Glauber dynamics of the Ising antiferromagnet in a field on the body-centred cubic lattice

Every site of the body-centred cubic lattice (each site has 8 neighbours) has a spin + or −. A configuration's weight has a factor 4/5 per bond with equal spins and 2 per +. At rate 1 each site is redrawn given the rest. Bound the generator's least nonzero decay rate Δ, for all large periodic systems whose sides are multiples of 6 cells.

All bounds and ranges are rounded outwards (lower limits down, upper ones up). The percentage width comes from the printed bounds.

Dobrushin's bound. A one-site difference between two coupled copies heals at rate 1. It spreads to a neighbour no faster than its influence, the total variation by which it changes that neighbour's law. So Δ ≥ 1 − Σ influence. Throughout, outside neighbours are treated as independent, even if shared or adjacent, which only adds cases. A site's law, as one neighbour (the partner) changes, with one row for each value of its odds:
other neighbours | odds +:− without the partner | P(+) if the partner is +, − | influence (decimals rounded up)
+++++++ | 32768:78125 | 131072/521697, 8192/23817 | 0.0928
++++++− | 2048:3125 | 8192/23817, 512/1137 | 0.1064
+++++−− | 128:125 | 512/1137, 32/57 | 800/7201
++++−−− | 8:5 | 32/57, 2/3 | 2/19
+++−−−− | 5:2 | 2/3, 25/33 | 1/11
++−−−−− | 125:32 | 25/33, 625/753 | 200/2761
+−−−−−− | 3125:512 | 625/753, 15625/17673 | 0.0542
−−−−−−− | 78125:8192 | 15625/17673, 390625/423393 | 0.0385
With the largest influences rounded up, 1 − (8·0.1111) gives Δ ≥ 0.1112.

Pairs. Minus the generator is a sum H of projectors hₓ = 1 − (conditional average over site x), which commute unless adjacent, so H² ≥ H + Σ{h,h′} over bonds. Also {h,h′} ≥ −c(h + h′), with c the two sites' maximal correlation given the rest. The largest distinct values:
their odds without each other | joint weights | c²
128:125, 128:125 | [[16384,20000], [20000,15625]] | 0.01234
So the largest c equals the largest influence, and this gains nothing on Dobrushin.

The coefficient of h may depend on the other sites, which h leaves alone. An exact check shows {h,h′} + ah + a′h′ ≥ 0 with these a, listed by the site's odds without its partner, for partner +, −:
32768:78125 → 0.103, 0.089; 78125:8192 → 0.033, 0.103; 2048:3125 → 0.105, 0.108; 3125:512 → 0.046, 0.113; 128:125 → 0.102, 0.122; 8:5 → 0.092, 0.129; 125:32 → 0.062, 0.122; 5:2 → 0.078, 0.128
Over its bonds, a site's a add up, for example, to 8·0.103 = 0.824 amid ++++++++; 0.089 + 7·0.105 = 0.824 amid +++++++−; 2·0.108 + 6·0.102 = 0.828 amid ++++++−−; 3·0.122 + 5·0.092 = 0.826 amid +++++−−−; 4·0.129 + 4·0.078 = 0.828 amid ++++−−−−; 3·0.062 + 5·0.128 = 0.826 amid +++−−−−−; 2·0.046 + 6·0.122 = 0.824 amid ++−−−−−−. The largest possible sum is 0.828, so Δ ≥ 0.172.

Clusters. A semidefinite program shares the products in H² among the bonds and the connected sets of k sites, so that each set's Σb{h,h′} + Σah is ≥ 0 for every boundary. Then Δ ≥ 1 − Σa, summed over the sets that contain a site.
k | shapes | boundary cases | Δ ≥ (each a constant) | Δ ≥ (each a depends on the neighbours) | unknowns in the latter | seconds
2 | 1 | 36 | 0.1112 | 0.177 | 16 | 0.05
3 | 1 | 288 | 0.120 | 0.187 | 55 | 0.5
4 | 3 | 2758 | 0.128 | 0.190 | 129 | 28
Without the positive products of non-neighbours, k = 4 gives 0.188.

Upper bound. Δ ≤ ⟨H²⟩/⟨H⟩ for any test function. Take Σεₓuₓ, with u = 1, −1 on +, − and ε alternating in sign. With dₓ = hₓuₓ, the ratio is 1 + 2Σ_bonds Re(ε*ε′)⟨dd′⟩/Σ_sites |ε|²⟨d²⟩. Each average lies between its extremes over all boundary conditions of a surrounding patch:
patch | ⟨d²⟩ | ⟨dd′⟩ | Δ ≤
16 sites (0.08 s) | 0.644 to 0.932 | 0.0611 to 0.099 | 0.476
20 sites (1 s) | 0.657 to 0.928 | 0.0632 to 0.0978 | 0.456
Per cell, the last is 1 + (−8·0.0632)/(0.928). So 0.190 ≤ Δ ≤ 0.456, a width of 58% of the upper bound.